Josephson-coupled rotors on a graph of five sites and five bonds

Each site has an angle θᵢ of period 2π, with Lᵢ = −i∂/∂θᵢ and θᵢⱼ = θᵢ − θⱼ. Enclose the lowest eigenvalue E₀ of
  (a) H = L₁² + L₂² + L₃² + L₄² + L₅² − 60 cos θ₁₂ − 8 cos θ₁₃ − 8 cos θ₂₄ − 60 cos θ₃₄ − 60 cos θ₄₅
  (b) H = 2L₁² + 2L₂² + 2L₃² + 2L₄² + 3L₅² − 12 cos θ₁₂ − 12 cos θ₁₃ − 20 cos θ₂₄ − 20 cos θ₃₄ − 40 cos θ₄₅
  (c) H = L₁² + 2L₂² + 2L₃² + L₄² + 3L₅² − 30 cos θ₁₂ − 30 cos θ₁₃ − 40 cos θ₂₄ − 40 cos θ₃₄ − 30 cos θ₄₅
  (d) H = 3L₁² + L₂² + L₃² + L₄² + L₅² − 6 cos θ₁₂ − 6 cos θ₁₃ − 30 cos θ₂₄ − 30 cos θ₃₄ − 12 cos θ₄₅

Bounds are rounded outwards (lower ones down, upper ones up). Percentages come from the rounded numbers as printed.

(a) For positive ψ, the least value of Hψ/ψ is a lower bound (Barta). Take ln ψ = (7/2) cos θ₁₂ + (1/2) cos θ₁₃ + (1/2) cos θ₂₄ + 3 cos θ₃₄ + 3 cos θ₄₅. With aᵢⱼ for its coefficients and sᵢ = Σⱼ aᵢⱼ, Lᵢ²ψ/ψ = Σⱼ aᵢⱼ cos θᵢⱼ − (Σⱼ aᵢⱼ sin θᵢⱼ)², and by Cauchy–Schwarz the square is at most sᵢΣⱼ aᵢⱼ sin²θᵢⱼ. The sites have s = 4, 4, 7/2, 13/2, 3. For H = Σ CᵢLᵢ² − Σ Jᵢⱼ cos θᵢⱼ, a bond with cosine c then contributes at least −aᵢⱼ(Cᵢsᵢ + Cⱼsⱼ)(1 − c²) − [Jᵢⱼ − aᵢⱼ(Cᵢ + Cⱼ)]c:
  1–2: −28(1 − c²) − 53c ≥ −5945/112, at c = 53/56
  1–3: −(15/4)(1 − c²) − 7c ≥ −421/60, at c = 14/15
  2–4: −(21/4)(1 − c²) − 7c ≥ −91/12, at c = 2/3
  3–4: −30(1 − c²) − 54c ≥ −543/10, at c = 9/10
  4–5: −(57/2)(1 − c²) − 54c ≥ −2055/38, at c = 18/19
Adding the minima, E₀ ≥ −176.0594.

For an upper bound, take cos¹⁶(θ₁₂/2) cos⁶(θ₁₃/2) cos¹⁶(θ₃₄/2) cos¹⁴(θ₄₅/2). These bonds form a tree, so their angles are independent. A power n has ⟨cos θ⟩ = n/(n + 1), and adds n²/(8n − 4) to ⟨L²⟩ at each end. A bond outside the tree has the product of these means along its path, as the sines average to 0. So ⟨H⟩ = 2·(64/31) + 2·(9/11) + 2·(64/31) + 2·(49/27) − 60·(16/17) − 8·(6/7) − 8·(16/17)·(6/7)·(16/17) − 60·(16/17) − 60·(14/15) ≤ −168.3484.

Hence −176.0594 ≤ E₀ ≤ −168.3484, a gap of 28% of the trial energy's height above the classical minimum (196 − 168.3484 = 27.6516).

(b) Take ln ψ = (1/2) cos θ₁₂ + cos θ₁₃ + cos θ₂₄ + cos θ₃₄ + (3/2) cos θ₄₅. The sites have s = 3/2, 3/2, 2, 7/2, 3/2. The bonds give
  1–2: −3(1 − c²) − 10c ≥ −10, at c = 1
  1–3: −7(1 − c²) − 8c ≥ −65/7, at c = 4/7
  2–4: −10(1 − c²) − 16c ≥ −82/5, at c = 4/5
  3–4: −11(1 − c²) − 16c ≥ −185/11, at c = 8/11
  4–5: −(69/4)(1 − c²) − (65/2)c ≥ −4493/138, at c = 65/69
Adding the minima, E₀ ≥ −85.0619.

For an upper bound, take cos⁶(θ₁₂/2) cos⁶(θ₂₄/2) cos⁶(θ₃₄/2) cos⁸(θ₄₅/2). So ⟨H⟩ = 4·(9/11) + 4·(9/11) + 4·(9/11) + 5·(16/15) − 12·(6/7) − 12·(6/7)·(6/7)·(6/7) − 20·(6/7) − 20·(6/7) − 40·(8/9) ≤ −72.5323.

Hence −85.0619 ≤ E₀ ≤ −72.5323, a gap of 40% of the trial energy's height above the classical minimum (104 − 72.5323 = 31.4677).

(c) Take ln ψ = (3/2) cos θ₁₂ + (3/2) cos θ₁₃ + (3/2) cos θ₂₄ + (3/2) cos θ₃₄ + (3/2) cos θ₄₅. The sites have s = 3, 3, 3, 9/2, 3/2. The bonds give
  1–2, 1–3: −(27/2)(1 − c²) − (51/2)c ≥ −613/24, at c = 17/18
  2–4, 3–4: −(63/4)(1 − c²) − (71/2)c ≥ −71/2, at c = 1
  4–5: −(27/2)(1 − c²) − 24c ≥ −145/6, at c = 8/9
Adding the minima, E₀ ≥ −585/4 = −146.25.

For an upper bound, take cos¹²(θ₁₂/2) cos¹²(θ₂₄/2) cos¹²(θ₃₄/2) cos⁶(θ₄₅/2). So ⟨H⟩ = 3·(36/23) + 3·(36/23) + 3·(36/23) + 4·(9/11) − 30·(12/13) − 30·(12/13)·(12/13)·(12/13) − 40·(12/13) − 40·(12/13) − 30·(6/7) ≤ −133.4888.

Hence −146.25 ≤ E₀ ≤ −133.4888, a gap of 35% of the trial energy's height above the classical minimum (170 − 133.4888 = 36.5112).

(d) Take ln ψ = (1/2) cos θ₁₂ + (1/2) cos θ₁₃ + 2 cos θ₂₄ + 2 cos θ₃₄ + cos θ₄₅. The sites have s = 1, 5/2, 5/2, 5, 1. The bonds give
  1–2, 1–3: −(11/4)(1 − c²) − 4c ≥ −185/44, at c = 8/11
  2–4, 3–4: −15(1 − c²) − 26c ≥ −394/15, at c = 13/15
  4–5: −6(1 − c²) − 10c ≥ −61/6, at c = 5/6
Adding the minima, E₀ ≥ −3911/55 ≥ −71.1091.

For an upper bound, take cos⁴(θ₁₂/2) cos¹⁰(θ₂₄/2) cos¹⁰(θ₃₄/2) cos⁶(θ₄₅/2). So ⟨H⟩ = 4·(4/7) + 2·(25/19) + 2·(25/19) + 2·(9/11) − 6·(4/5) − 6·(4/5)·(10/11)·(10/11) − 30·(10/11) − 30·(10/11) − 12·(6/7) ≤ −64.4128.

Hence −71.1091 ≤ E₀ ≤ −64.4128, a gap of 34% of the trial energy's height above the classical minimum (84 − 64.4128 = 19.5872).